The third P° level of three bosons on a centre of charge 4, by projecting the repulsion

Three identical spinless bosons of unit mass and charge −1 move around a fixed charge Z = 4. In the continuum and in atomic units, H = Σᵢ(pᵢ²/2 − 4/rᵢ) + Σᵢ<ⱼ 1/rᵢⱼ. The sector P° has L = 1 and odd parity, with multiplets at E₁ ≤ E₂ ≤ …. Enclose E₃.

Bounds and ranges are rounded outwards (lower ends down, upper ends up), with the blocks' levels rounded down. The shares kept and each step's gap come from the printed numbers.

Without repulsion the orbitals lie at −8/n², and P° begins with 1s²2p at −18; 1s²3p at −16.889; 1s²4p at −16.5; 1s²5p at −16.32. So E₃ ≥ −16.5. As Z → ∞ the third level becomes 1s²4p. The hydrogenic Slater integrals of 1s²4p, in units of Z, are F⁰ = 5/8 for 1s²; F⁰ = 120149/1953125, G¹ = 270144/48828125 for 1s4p.

For a projector P on pair functions, Cauchy–Schwarz gives 1/r₁₂ ≥ P(P r₁₂ P)⁻¹P (Bazley). With a single function this replaces ⟨1/r₁₂⟩ by 1/⟨r₁₂⟩. At Z = 4 the three pairs of 1s²4p P° are:
pair | number | ⟨1/r₁₂⟩ | ⟨r₁₂⟩ | share kept
1s² S | 1 | F⁰ = 2.500 | 0.5469 | 73%
1s4p P° | 2 | F⁰ + G¹/3 = 0.2534 | 5.763 | 68%
Summed over pairs, that keeps 2.18 of a repulsion of 3.01.

Let P cover all pairs from 1s, 2p–4p, so that a boson outside this set feels no repulsion. Lower all omitted orbitals of each l to the first of them, written for instance ≥5p (Fox). This comparison Hamiltonian splits into blocks. The inner block, with all three in the set, has 21 states, starting at −14.689, −14.390 and −14.041. The others have infinitely degenerate levels. Here are the lowest few, one for each symmetry of the core, which is named by its largest component:
1s² S + ≥5p: −14.161 − 8/25 ≥ −14.481
1s2p P° + ≥2s: −9.193 − 8/4 ≥ −11.193
The first undercuts −14.041, so E₃ ≥ −14.481.

Next we add hydrogenic shells or compact orbitals r^(l+j) exp(−8r), j = 0, 1, …, whose one-boson levels are also replaced by lower bounds. Compact (1,1) means one s and one p in all. At each step E₃ lies above the lesser of the two block columns, and below full CI in the same orbitals, all verified in interval arithmetic. Gaps are relative to 2.722, the best CI energy's rise above −16.5, and times leave out the integrals and the other moves.
step | added | states | inner block's third level | lowest other block | CI | gap | seconds | other moves tried, and their gaps
1 | 1s, 2p–4p | 21 | −14.041 | S + ≥5p at −14.481 | −12.709 | 65% | 0.04 | –
2 | 5p–6p | 80 | −14.288 | S + ≥7p at −14.324 | −13.624 | 26% | 0.02 | compact (1,1): 50%
3 | compact (1,1) | 144 | −13.983 | S + ≥7p at −14.019 | −13.687 | 12% | 0.03 | 7p: 24%
4 | compact (2,2,1) | 273 | −13.866 | S + ≥7p at −13.903 | −13.749 | 5.7% | 0.08 | 7p: 11%
5 | compact (3,3,2,1) | 556 | −13.829 | S + ≥7p at −13.867 | −13.770 | 3.6% | 0.09 | 7p: 4.3%
6 | 7p | 709 | −13.829 | S + ≥8p at −13.828 | −13.770 | 2.2% | 0.1 | compact (5,4,3,2): 2.8%
7 | compact (5,4,3,2) | 1342 | −13.815 | S + ≥8p at −13.815 | −13.777 | 1.4% | 0.1 | 8p: 2.2%; 3d: 2.2%
8 | compact (7,6,5,4,3) | 4008 | −13.803 | S + ≥8p at −13.804 | −13.778 | 0.96% | 0.6 | 8p: 1.4%; 3d: 1.4%
9 | 8p | 4479 | −13.803 | S + ≥9p at −13.778 | −13.778 | 0.92% | 0.8 | –
Step 2 moves the limiting block's ≥5p to ≥7p, worth 8(1/25 − 1/49) = 0.157, and the bound, now set by S + ≥7p, gains 0.157. Step 6 moves the limiting block's ≥7p to ≥8p, worth 8(1/49 − 1/64) = 0.0383, and the bound, now set by the inner block, gains 0.038. Thus −13.803 ≤ E₃ ≤ −13.778, from step 9.

These diagnostics are uncertified, and use unrounded values. The last CI state's repulsion of 2.44 comes mainly from the pair symmetries below. The fourth column is the share that the projection misses in each step's own CI state. The last is how far the third inner level, whichever state that then is, falls if this symmetry's repulsion is dropped.
symmetry | pairs | repulsion | missed at steps 1–9 | fall
S | 1.00 | 2.19 | 26%, 26%, 6.3%, 2.8%, 1.9%, 1.9%, 1.5%, 1.0%, 1.0% | 2.32
P° | 2.00 | 0.246 | 33%, 1.7%, 1.4%, 1.0%, 0.66%, 0.68%, 0.48%, 0.25%, 0.24% | 0.375
In all 0.023 is missed, 97% of it in S pairs, against a last gap of 0.025. Traces aside, the CI state (in brackets, the inner block's) has 1.998 (1.998) s and 1.002 (1.002) p bosons, and in unscreened orbitals it includes 66% (67%) 1s²5p, 24% (23%) 1s²6p, 3.8% (4.1%) 1s²3p and 3.1% (3.1%) 1s²2p.

The P° continuum starts at the lowest S level of two bosons, which a separate calculation puts in [−13.656, −13.655]. So E₃ is bound by 0.122 to 0.148. Step 9's other eigenvalues put E₁ in [−14.175, −14.145] and E₂ in [−13.900, −13.874]. With the inner block's next level in place of its third, the best step gives only E₄ ≥ −13.778, which proves no gap above E₃.

Beyond first order, Δ = E₃ + (33/32)Z² − 0.75172Z lies in [−0.310, −0.284]. Projection and CI at other charges give:
Z = 6 (1s, 2p–7p + 25 compact): E₃ in [−32.947, −32.899], Δ in [−0.333, −0.284]
Z = 10 (1s, 2p–8p + 25 compact): E₃ in [−95.991, −95.882], Δ in [−0.384, −0.274]